A Landau-level droplet of six spin-polarized fermions at L = 20 with dipolar repulsion: bounds from smaller clusters

Six spin-polarized fermions in the plane are restricted to one Landau level, with orbitals of angular momentum 0, 1, 2, … and total angular momentum L = 20, which leaves 7 states. A pair of relative angular momentum m (odd) has the energy V_m = 2(2m − 3)!!/(2m)!!, which is 1/r³ in the lowest level, scaled. Bound the least interaction energy E.

Bounds are rounded outwards (lower ones down, upper ones up), the certificate's constant down, and the first term of each S(x) up. Gaps come from the printed numbers.

The energy is Σ V_m n_m, where n_m ≥ 0 is the mean number of pairs with that m, so conditions on the n_m bound it from below. The m of the 15 pairs sum to 6/2 times the part of L that isn't in the centre of mass, so Σ m n_m ≤ 6·20/2 = 60, a mean m ≤ 4. The optimum, on the convex hull of V_m, is n₃ = 7.5 and n₅ = 7.5, with V₃ = 1/8 and V₅ = 7/128, so E ≥ 7.5·(1/8) + 7.5·(7/128) → 1.34.

The guiding-centre structure factor at wave number √x is a mean square. Averaged over directions, that says S(x) = 3 exp(x/2) + Σ n_m L_m(x) ≥ 0, with Laguerre's L_m. With the first term rounded up, that optimum has S(0.8) ≈ 4.48 + 7.5·(−0.525) + 7.5·(−0.571) ≈ −3.7. Imposing it at 19 points up to x = 5 gives 3.82, at n₁ ≈ 2.68, n₃ ≈ 8.25, n₇ ≈ 2.02 and n₉ ≈ 2.05 (rounded afterwards). The rounded certificate is V_m ≥ 1.1483 − 0.1535 m + 0.02549 L_m(0.8) + 0.8242 L_m(1) for m = 1, 3, …, 19, so E ≥ 15·1.1483 − 0.1535·60 − 0.02549·4.48 − 0.8242·4.95 ≥ 3.82.

Clusters give another bound. Let e_k(M) be the least energy of k particles with angular momentum M. Any k of the six have the same energy per pair as the whole, and a mean internal M ≤ 20(k − 1)/5, so the lower convex hull of e_k over all M ≤ 20 bounds that energy. Only M near the mean are listed, but the hull also takes in the others, bounded by diagonalization or by the hull for k − 1.
k = 3, mean M ≤ 8: for M = 3 to 13, e₃ ≥ 2.3437, 2.3437, 1.7856, 0.8276, 0.8276, 0.8276, 0.252, 0.252, 0.2473, 0.1508, 0.1508. The one internal state at M = 6 has (9 V₁ + 30 V₃ + 9 V₅)/16. The hull rests on M = 6 and 9, so E ≥ (15/3)·[(1/3)·0.8276 + (2/3)·0.252] ≥ 2.21.
k = 4, mean M ≤ 12: for M = 7 to 17, e₄ ≥ 3.8779, 3.4774, 2.7323, 1.9465, 1.9465, 1.6846, 1.6846, 0.914, 0.914, 0.914, 0.914. The hull rests on M = 10 and 14, so E ≥ (15/6)·[(1/2)·1.9465 + (1/2)·0.914] ≥ 3.57.
k = 5, mean M ≤ 16: for M = 11 to 20, e₅ ≥ 5.5382, 5.2308, 4.6268, 3.9206, 3.3523, 3.3523, 3.1287, 2.5174, 2.5174, 1.9835. The hull rests on M = 15 and 18, so E ≥ (15/10)·[(2/3)·3.3523 + (1/3)·2.5174] ≥ 4.61.

From above, the best single configuration, in the orbitals 0, 2, 3, 4, 5, 6, has n₁, n₃, …, n₁₅ ≈ 4.93, 3.97, 2.35, 2.11, 1.19, 0.45, 0, 0 and, from all its unrounded n_m, E ≤ 5.66. Diagonalization gives 4.56, 4.43, 2.40, 1.83, 1.21, 0.49, 0.08, 0 and E ≤ 5.34.
bound | largest matrix | E ≥ | gap/5.34 | time
pairs | 1 | 1.34 | 75% | –
pairs and S(x) | 1 | 3.82 | 28% | 3 ms
k = 3 | 14 | 2.21 | 59% | 10 ms
k = 4 | 27 | 3.57 | 33% | 10 ms
k = 5 | 30 | 4.61 | 14% | 10 ms

For L = 17 to 22, the best of these methods, rerun at each L, put E in [5.94, 7.05], [5.42, 6.54], [4.94, 5.91], [4.61, 5.34], [4.27, 4.96], [3.94, 4.96].